Bazley's bounds for two electrons on a ring, with truncated Coulomb repulsion

Two spin-polarized electrons on a ring have H = ½(p₁² + p₂²) + V, with V = 2/(0.5 + r) along the chord r, for unit radius. E is the second level with total angular momentum 0.

Bounds are rounded outwards (lower ones down, upper ones up). Gaps and other percentages come from the printed numbers.

Write the state as f(r) times the free state with momenta −1 and 1. On f, H = 1 + K + V, and means ⟨…⟩ have the weight r²(4 − r²)^(1/2) on [0, 2]. Here Krᵏ = ¼k(k + 4) rᵏ − k(k + 1) rᵏ⁻², so Kr² = −6 + 3r² and Kr⁴ = −20r² + 8r⁴. ⟨Krᵏ⟩ = 0 and ⟨r⟩ = μ = (64/15)/π ≈ 1.358122 give ⟨r²⟩ = 2, ⟨r³⟩ = (16/7)μ, ⟨r⁴⟩ = 5, ⟨r⁵⟩ = (128/21)μ, ⟨r⁶⟩ = 14, ⟨r⁷⟩ = (4096/231)μ, ⟨r⁸⟩ = 42 and ⟨r⁹⟩ = (163840/3003)μ.

K has eigenfunctions f₀ = 1, f₁ = 1 − (1/2)r² and f₂ = 1 − (4/3)r² + (1/3)r⁴, at 0, 3 and 8, and ⟨f₁²⟩ = ⟨1 − r² + (1/4)r⁴⟩ = 1 − 2 + 5/4 = 1/4 and ⟨f₂²⟩ = ⟨1 − (8/3)r² + (22/9)r⁴ − (8/9)r⁶ + (1/9)r⁸⟩ = 1 − 16/3 + 110/9 − 112/9 + 14/3 = 1/9. If P projects on the first n, Schwarz's inequality gives Bazley's V ≥ P(PV⁻¹P)⁻¹P. K plus this smaller operator is an n × n matrix with all other levels untouched, so its levels are lower bounds. V⁻¹ = (0.5 + r)/2 needs
⟨f₀|0.5 + r|f₀⟩ = ⟨1/2 + r⟩ = 1/2 + μ
⟨f₀|0.5 + r|f₁⟩ = ⟨1/2 + r − (1/4)r² − (1/2)r³⟩ = 1/2 + μ − 1/2 − (8/7)μ = −(1/7)μ
⟨f₁|0.5 + r|f₁⟩ = ⟨1/2 + r − (1/2)r² − r³ + (1/8)r⁴ + (1/4)r⁵⟩ = 1/8 + (5/21)μ
⟨f₀|0.5 + r|f₂⟩ = ⟨1/2 + r − (2/3)r² − (4/3)r³ + (1/6)r⁴ + (1/3)r⁵⟩ = −(1/63)μ
⟨f₁|0.5 + r|f₂⟩ = ⟨1/2 + r − (11/12)r² − (11/6)r³ + (1/2)r⁴ + r⁵ − (1/12)r⁶ − (1/6)r⁷⟩ = −(5/99)μ
⟨f₂|0.5 + r|f₂⟩ = ⟨1/2 + r − (4/3)r² − (8/3)r³ + (11/9)r⁴ + (22/9)r⁵ − (4/9)r⁶ − (8/9)r⁷ + (1/18)r⁸ + (1/9)r⁹⟩ = 1/18 + (15/143)μ.
Normalized, V⁻¹ ≈ [[0.9291, −0.1940, −0.03234], [−0.1940, 0.8967, −0.2058], [−0.03234, −0.2058, 0.8911]], which is inverted before rounding.
For n = 2, inverting and adding K gives [[1.127, 0.244], [0.244, 4.168]], with second eigenvalue 2.6475 + √(1.5205² + 0.244²) ≈ 4.187 < 8, so E − 1 ≥ 4.187.
For n = 3, inverting and adding K gives [[1.1363, 0.2696, 0.1035], [0.2696, 4.2415, 0.2965], [0.1035, 0.2965, 9.1945]], with second eigenvalue 4.246 < 15, so E − 1 ≥ 4.246.

Rayleigh–Ritz in the same functions gives upper bounds. Here are the bounds on E − 1, with gaps relative to V's shift of this level, about 1.26.
n | lower | upper | gap
2 | 4.187 | 4.290 | 8.2%
3 | 4.246 | 4.265 | 1.5%
4 | 4.2566 | 4.2626 | 0.48%
8 | 4.26180 | 4.26218 | 0.030%
16 | 4.262146 | 4.262163 | 0.0013%
32 | 4.26216134 | 4.26216190 | 4.4×10⁻⁵%
The last step divides the gap by 0.0013/(4.4×10⁻⁵) ≈ 30, and 99% of the rest is the lower bound's, measured from the middle of the final enclosure. Inner projections and Rayleigh–Ritz on 12 powers of r, odd ones included (80 ms), give 4.26216189218 ≤ E − 1 ≤ 4.26216189233. Altogether 5.26216189218 ≤ E ≤ 5.26216189233.